Two electrons in an oblate quantum dot

Two electrons in a trap with frequencies 1, 1 and 1.8 have the relative Hamiltonian H = p² + ¼[x² + y² + 3.24z²] + λ/r on ℝ³, in oscillator units, with λ = 2. E₁ ≤ E₂ ≤ … are its triplet levels that are odd in z, with angular momentum 0 about that axis.

Bounds, including ρ, are rounded outwards (lower ones down, upper ones up). Gaps come from the printed numbers.

At λ = 0, the levels 1.8(i + ½) + (j + 1), with i odd and j = 0, 2, …, begin with 3.7 at (1, 0), 5.7 at (1, 2), 7.3 at (3, 0), 7.7 at (1, 4) and 9.3 at (3, 2). The tangent 2/r ≥ 3/2.11 − r²/2.11³ takes 0.4258 off each squared trap frequency, leaving modes 1.67756 and 0.75776. So E₁ ≥ 4.695 from 1.42180 + 1.5 × 1.67756 + 1 × 0.75776 and E₂ ≥ 6.211 from 1.42180 + 1.5 × 1.67756 + 3 × 0.75776.

Trial functions are rᵏ Y(l, m = 0) exp(−0.325r²), with θ the angle from the z axis and |l| ≤ k ≤ D. H sends rᵏ to [l(l + 1) − k(k + 1)]rᵏ⁻² + λrᵏ⁻¹ + (1.3k + 1.95)rᵏ + (−0.1725 + 0.56 cos²θ)rᵏ⁺², and between l = 1, 3 and 5, cos²θ has diagonal 3/5, 23/45, 59/117 and couplings √(12/175) and √(400/6237).

Levels rise with λ, and if Eₙ₊₁ ≥ ρ, a state with mean η < ρ and variance σ² proves Eₙ ≥ η − σ²/(ρ − η). So start from E₅ ≥ 9.3, and raise λ while the Ritz value of E₄ (D = 28) stays under that.
λ | Ritz values just below η | η − σ²/(ρ − η) | from here on
2 | 4.88, 6.61, 8.28 | 8.5117 − (2.8×10⁻¹³)/(9.3 − 8.5117) | E₄ ≥ 8.511

At λ = 2, take ρ = 8.511. On the lowest three Ritz vectors, each negative eigenvalue μ of H − ρ against (H − ρ)² gives one of Lehmann's lower bounds ρ + 1/μ, from E₃ down. E₁'s gap is relative to its Coulomb shift 1.18.
D | functions | E₃ | E₂ | E₁ | σ² for E₁ | gap | time
4 | 6 | [6.53, 8.41] | [4.96, 6.93] | [4.40, 4.90] | 0.086 | 42% | 8 ms
6 | 12 | [8.03, 8.29] | [6.53, 6.66] | [4.8765, 4.8791] | 0.0085 | 0.22% | 9 ms
8 | 20 | [8.236, 8.277] | [6.600, 6.616] | [4.87778, 4.87795] | 0.00056 | 0.014% | 10 ms
12 | 42 | [8.27411, 8.27505] | [6.611597, 6.611683] | [4.87788537, 4.87788572] | 1.2×10⁻⁶ | 3.0×10⁻⁵% | 20 ms
16 | 72 | [8.2750208, 8.2750266] | [6.61167043, 6.61167066] | [4.877885632, 4.877885634] | 1.8×10⁻⁹ | 1.7×10⁻⁷% | 40 ms
For E₁ alone, ρ = 6.211 would have served too. E₁'s trial state has weights 0.9090, 0.0865, 0.0043, 0.0002 in l = 1, 3, 5, 7, and under 0.0001 in each other l.